Weighted cluster bounds for the Falicov–Kimball model on the square lattice with diagonal bonds at n = 1

Spin-½ electrons move on an infinite two-dimensional lattice. The bond vectors, in the lattice basis, are of two types:
  α (sides): (1,0), (0,1), with t↑ = 1
  β (diagonals): (1,1), (1,−1), with t↑ = 0.5
Each site has eight bonds.

  H = −Σ_bonds t↑ T↑_ij + Σ_sites U d_i,

with T↑_ij = c†_i↑ c_j↑ + h.c., n_i = n_i↑ + n_i↓ and d_i = n_i↑ n_i↓. Here U = 16. There is n = 1 electron per site, with any magnetization, and e is the ground-state energy per site. How well do clusters of 2 to 8 sites bound e from below?

Bounds are rounded outwards (lower ones down, upper ones up), and levels are rounded down unless marked “about”. Unless stated otherwise, gaps and percentages come from the printed numbers.

Single bonds. Sharing each site's terms equally among its bonds writes H − μ Σ n_i, with μ = 5, as a sum of two-site operators h.
  α, 2 per cell: h = −T↑_12 + 2(d_1 + d_2) − 0.625(n_1 + n_2). With N = 0 to 4 electrons the lowest levels are 0, −1.625, −0.25 − √2 ≥ −1.6643, −0.875 and 1.5.
  β, 2 per cell: h = −0.5 T↑_12 + 2(d_1 + d_2) − 0.625(n_1 + n_2). The levels are 0, −1.125, −0.25 − 0.5√5 ≥ −1.3681, −0.375 and 1.5.
A cell has ⟨Σ n_i⟩ = 1, so e ≥ 2 × (−1.6643) + 2 × (−1.3681) + 5 = −1.0648.

Upper bounds come from trial states. Uncorrelated sites, filled at random so as to minimize just the on-site terms, have energy 0. A Hartree–Fock state in a doubled cell (local spins up to 0.49, hardly any net spin) gives e ≤ −0.1209. Separate strips holding 3/4 of the bonds, in matrix-product states of bond dimension 20, give e ≤ −0.1013. A gap is the distance from a lower bound to −0.1209, relative to the energy 0.1209 gained over the uncorrelated sites.

Anderson's clusters. Averaging a ground state over the lattice's symmetries keeps its energy and gives equivalent terms equal means. So if a cluster operator h has the same total coefficient, for each type of term, as one cell of H − μ Σ n_i, then e − μ = ⟨h⟩, which is at least the lowest level λ of h over all sectors of particle number and Sᶻ. Each bound has its own best μ, and a cluster's means refer to a mixture of the lowest states of h with the right density. The table gives the lower bound on e when each total is shared equally, and when the shares are optimized. Sites are named by position, so 10 is the site at (1,0).
row | sites | shape | bonds | largest sector | equal weights | optimized | gap | seconds
(a) | 00 01 10 | triangle | 2α 1β | 9 | −0.4207 | −0.4207 | 248% | <0.1
(b) | 00 01 10 11 | complete graph | 4α 2β | 36 | −0.2361 | −0.2361 | 95% | <0.1
(c) | 00 01 02 10 11 | five triangles | 5α 3β | 100 | −0.2533 | −0.1979 | 64% | 0.6
(d) | 00 01 02 10 11 12 | eight triangles | 7α 4β | 400 | −0.2034 | −0.1662 | 37% | 0.5
(e) | 01 02 10 11 12 20 21 | ten triangles | 8α 6β | 1225 | −0.2143 | −0.1561 | 29% | 2
(f) | 00 01 02 10 11 12 21 | ten triangles | 8α 6β | 1225 | −0.2144 | −0.1475 | 22% | 4
(g) | 00 01 02 10 11 12 20 21 | 13 triangles | 10α 7β | 4900 | −0.1928 | −0.1380 | 14% | 27
With equal weights (c), (e) and (f) each lose to some smaller cluster. Optimized, (d) with 6 sites beats every equal-weight row.

Number the sites as listed, from 1. Row (c) has bonds α 12 14 23 25 45, β 15 24 35. Its optimized weights, at μ = 7.58, round to
  h = −0.43 T↑_12 − 0.21 T↑_14 − 0.37 T↑_23 − 0.64 T↑_25 − 0.35 T↑_45 − 0.34 T↑_15 − 0.44 T↑_24 − 0.22 T↑_35 + 1.15 d_1 + 8.17 d_2 + 1.36 d_4 + 5.32 d_5 − 0.69 n_1 − 3.81 n_2 − 0.79 n_4 − 2.29 n_5.
With 0, 1, 2, … electrons the lowest levels are about 0.00, −4.26, −6.38, −7.21, −7.778, −7.779, −7.779, −7.54, −6.81, −3.83, 0.84. The proved minimum gives e ≥ −7.7793 + 7.58 = −0.1993. A separate certificate, not shown, has less rounded coefficients, and its own minimum over all particle numbers gives −0.1979.

Row (d) has bonds α 12 14 23 25 36 45 56, β 15 24 26 35. Its optimized weights, at μ = 6.92, round to
  h = −1.26(T↑_12 + T↑_23 + T↑_45 + T↑_56)/4 − 0.05(T↑_14 + T↑_36)/2 − 0.69 T↑_25 − (T↑_15 + T↑_24 + T↑_26 + T↑_35)/4 + 0.53(d_1 + d_3 + d_4 + d_6)/4 + 15.47(d_2 + d_5)/2 − 0.12(n_1 + n_3 + n_4 + n_6)/4 − 6.8(n_2 + n_5)/2.
The levels are about 0.00, −4.24, −6.97, −7.02, −7.075, −7.082, −7.087, −7.01, −6.94, −6.81, −6.68, −2.87, 2.16. The proved minimum gives e ≥ −7.0869 + 6.92 = −0.1669. A separate certificate with less rounded coefficients gives −0.1662.

Row (f) has bonds α 12 14 23 25 36 45 56 57, β 15 24 26 35 47 67. In its certificate, at μ = 7.25, h is the sum over rows of the coefficient times the average of the operators.
operators | equal share | mean at equal shares (uncertified) | optimized coefficient, rounded
T↑_ij on α bonds, total −2:
  T↑_12, T↑_23 | 1/4 | 0.20 | −0.34
  T↑_14, T↑_36 | 1/4 | 0.20 | −0.14
  T↑_25 | 1/8 | 0.18 | −0.5
  T↑_45, T↑_56 | 1/4 | 0.21 | −0.71
  T↑_57 | 1/8 | 0.23 | −0.31
T↑_ij on β bonds, total −1:
  T↑_15, T↑_35 | 1/3 | −0.04 | −0.56
  T↑_24, T↑_26 | 1/3 | 0.04 | −0.36
  T↑_47, T↑_67 | 1/3 | 0.02 | −0.08
d_i, total 16:
  d_1, d_3 | 2/7 | 0.00 | 0.35
  d_2 | 1/7 | 0.03 | 4.02
  d_4, d_6 | 2/7 | 0.02 | 1.47
  d_5 | 1/7 | 0.00 | 10
  d_7 | 1/7 | 0.01 | 0.16
n_i, total −7.25:
  n_1, n_3 | 2/7 | 0.98 | −0.15
  n_2 | 1/7 | 1.03 | −1.75
  n_4, n_6 | 2/7 | 1.02 | −0.69
  n_5 | 1/7 | 0.95 | −4.58
  n_7 | 1/7 | 1.01 | −0.08
The levels are about 0.00, −4.79, −6.49, −6.86, −7.19, −7.27, −7.34, −7.398, −7.33, −7.25, −7.14, −6.77, −6.36, −4.08, 1.50. The proved minimum gives e ≥ −7.3983 + 7.25 = −0.1483. A separate certificate with less rounded coefficients gives −0.1475. Equal weights let ⟨n_2⟩ exceed ⟨n_5⟩ by 0.08, and the optimum brings both to about 1.00.

Reweighting (f) gains 0.0669, or 72% of its gap at equal weights. By the unrounded bounds of separate runs, reweighting only T↑_ij gives 10% of that gain, only n_i gives 7% and only d_i gives 5%. Reweighting all but T↑_ij gives 20%, all but n_i gives 21% and all but d_i gives 12%.

The gap 0.0266 of (f) splits among the terms of H by the difference of their uncertified means:
term | coefficient per site | mean in the bound | in the best trial state | part of the gap
T↑_ij on α bonds | −2 | 0.11707 | 0.11719 | −0.0002
T↑_ij on β bonds | −1 | 0.06397 | 0.00000 | 0.064
d_i | 16 | 0.00942 | 0.00709 | −0.037

Result: −0.1380 ≤ e ≤ −0.1209, a gap of 14%. The lower bound comes from row (g), by a separate certificate that is not shown.